The saturation field of the two-orbital Kanamori model on the triangular lattice

Spin-½ electrons move on an infinite two-dimensional lattice. Each site i also has a second orbital, labelled i′. The bond vectors, in the lattice basis, are (1,0), (0,1), (1,1). Each site has six bonds.

  H = Σ_bonds [−t T_ij − t′ T_i′j′] + Σ_sites [U d_i + U₂ d_i′ + ε′ n_i′ + U′ n_i n_i′ − J_H(2 S_i·S_i′ + (1/2) n_i n_i′ − P_ii′)],

with T_ij = Σ_σ (c†_iσ c_jσ + h.c.), n_i = n_i↑ + n_i↓, d_i = n_i↑ n_i↓, S_i the spin at i and P_ij = c†_i↑ c†_i↓ c_j↓ c_j↑ + h.c. Here t = 1, t′ = 0.5, U = 4, U₂ = 4, ε′ = 1, U′ = 3.2 and J_H = 0.4. There are n = 2 electrons per site. A field adds −ω times the total Sᶻ. What is the least ω = ω_c at which the state with all spins up is a ground state?

Bounds are rounded outwards (lower ones down, upper ones up), and Lanczos's values of Δ up; a tiny safety margin can shift even round values. Percentages come from the printed bounds.

A lower bound on ω_c. The polarized state cannot hop, and is an eigenstate of H with energy 3.8 per site. If one flipped spin changes H by Δ, a dilute gas of them wins for ω < −Δ. Apply S⁻_i, summed over the cells R with phase exp(ik·R) at k = (0, π). Lanczos's recursion from this state has the diagonal elements 0.4, 2202/505, ≈4.4317, ≈4.4106, ≈4.3748 and squared couplings 16.16, ≈19.998, ≈15.092, ≈17.265. Numbers marked ≈ are rounded from exact fractions, which the later steps use. Two vectors give Δ = 1202/505 − √(40000/10201 + 16.16) ≤ −2.1010, and further ones −3.0304, −3.3587 and −3.5194.
A larger basis has every configuration, up to translation, that H reaches in a few steps from a flip within one site. With 148 of them, the lowest Δ is about −0.486 at k = (0, 0), −2.104 at (0, π/2), −3.480 at (0, π), −1.352 at (π/3, −π/3), −2.762 at (2π/3, −2π/3), −4.236 at (2π/3, 2π/3) and −3.745 at (π, π/2). At k = (2π/3, 2π/3) the proved bounds are:
steps | configurations | ω_c is at least
1 | 28 | 2.8667
2 | 76 | 3.8654
3 | 148 | 4.2359
4 | 244 | 4.4037
6 | 508 | 4.5405
8 | 868 | 4.5902
The flip can also fall apart. A hole at k = (2π/3, 2π/3) changes H by at most −5.7999, and a distant down electron at k = (0, 0) by at most 1.2000, so ω_c ≥ 4.5999, which is better.

An upper bound. Spread the terms of one cell of H − ωSᶻ − μ Σ (n_i + n_i′) over equivalent places in a cluster operator h. The whole is then a positive sum of symmetric copies of h, so if all spins up is lowest in each, it is an exact ground state. The table has the least ω for which this was proved, with each type of term's total shared equally and with the shares optimized. Sites are named by position, so 10 is the site at (1,0).
row | sites | bonds | equal weights | optimized | excess over 4.5999 | seconds
(a) | 00 01 | 1 | 9.778 | 9.778 | 113% | <0.1
(b) | 00 01 11 | 3 | 6.268 | 6.268 | 36% | 0.3
(c) | 00 01 10 11 | 5 | 6.737 | 5.934 | 29% | 8

Row (a), with sites numbered from 1 as listed, has bonds 12. At ω = 9.78 and μ = 6.071, take
  h = −3 T_12 − 1.5 T_1′2′ + 0.4(P_11′ + P_22′)/2 − 0.8(S_1·S_1′ + S_2·S_2′)/2 + 4(d_1 + d_2)/2 + 4(d_1′ + d_2′)/2 + 3(n_1 n_1′ + n_2 n_2′)/2 − 5.071(n_1′ + n_2′)/2 − 6.071(n_1 + n_2)/2 − 9.78(Sᶻ_1 + Sᶻ_2)/2 − 9.78(Sᶻ_1′ + Sᶻ_2′)/2.
All spins up has −18.122. With Sᶻ lower by ½, 1, 3/2, … the lowest levels exceed that by about 0.01, 0.001, 1.82, 2.61, 6.71, 9.78, 14.68, 19.56. So ω_c ≤ 9.78. The table's 9.778 has a separate certificate, not shown, with less rounded coefficients.

Row (b) has bonds 12 13 23. At ω = 6.27 and μ = 4.333, take
  h = −3(T_12 + T_13 + T_23)/3 − 1.5(T_1′2′ + T_1′3′ + T_2′3′)/3 + 0.4(P_11′ + P_22′ + P_33′)/3 − 0.8(S_1·S_1′ + S_2·S_2′ + S_3·S_3′)/3 + 4(d_1 + d_2 + d_3)/3 + 4(d_1′ + d_2′ + d_3′)/3 + 3(n_1 n_1′ + n_2 n_2′ + n_3 n_3′)/3 − 3.333(n_1′ + n_2′ + n_3′)/3 − 4.333(n_1 + n_2 + n_3)/3 − 6.27(Sᶻ_1 + Sᶻ_2 + Sᶻ_3)/3 − 6.27(Sᶻ_1′ + Sᶻ_2′ + Sᶻ_3′)/3.
All spins up has −11.136. The levels exceed that by about 0.0007, 0.0009, 0.16, 1.01, 1.33, 1.96, 3.42, 5.19, 6.43, 8.36, 10.45, 12.54. So ω_c ≤ 6.27. The table's 6.268 has a separate certificate.

Row (c) has bonds 12 13 14 24 34. At ω = 5.94 and μ = 4, take
  h = −2.002(T_12 + T_13 + T_24 + T_34)/4 − 0.998 T_14 − 1.107(T_1′2′ + T_1′3′ + T_2′4′ + T_3′4′)/4 − 0.393 T_1′4′ + 0.241(P_11′ + P_44′)/2 + 0.159(P_22′ + P_33′)/2 − 0.494(S_1·S_1′ + S_4·S_4′)/2 − 0.306(S_2·S_2′ + S_3·S_3′)/2 + 3.048(d_1 + d_4)/2 + 0.952(d_2 + d_3)/2 + 2.571(d_1′ + d_4′)/2 + 1.429(d_2′ + d_3′)/2 + 1.467(n_1 n_1′ + n_4 n_4′)/2 + 1.533(n_2 n_2′ + n_3 n_3′)/2 − 1.515(n_1′ + n_4′)/2 − 1.485(n_2′ + n_3′)/2 − 2.237(n_1 + n_4)/2 − 1.763(n_2 + n_3)/2 − 3.992(Sᶻ_1 + Sᶻ_4)/2 − 1.948(Sᶻ_2 + Sᶻ_3)/2 − 3.691(Sᶻ_1′ + Sᶻ_4′)/2 − 2.249(Sᶻ_2′ + Sᶻ_3′)/2.
All spins up has −10.14. The levels exceed that by about 0.03, 0.001, 0.04, 0.35, 0.66, 1.06, 1.48, 2.00, 2.75, 3.30, 4.41, 5.71, 6.88, 8.16, 10.33, 11.88. So ω_c ≤ 5.94. The table's 5.934 has a separate certificate.

Row (c) is best, and equal weights reach only 6.268. Result: 4.5999 ≤ ω_c ≤ 5.934. So no larger complex can lie more than 1.3341 per flip below the best of the trial states. The upper bound comes from the separate certificate for row (c).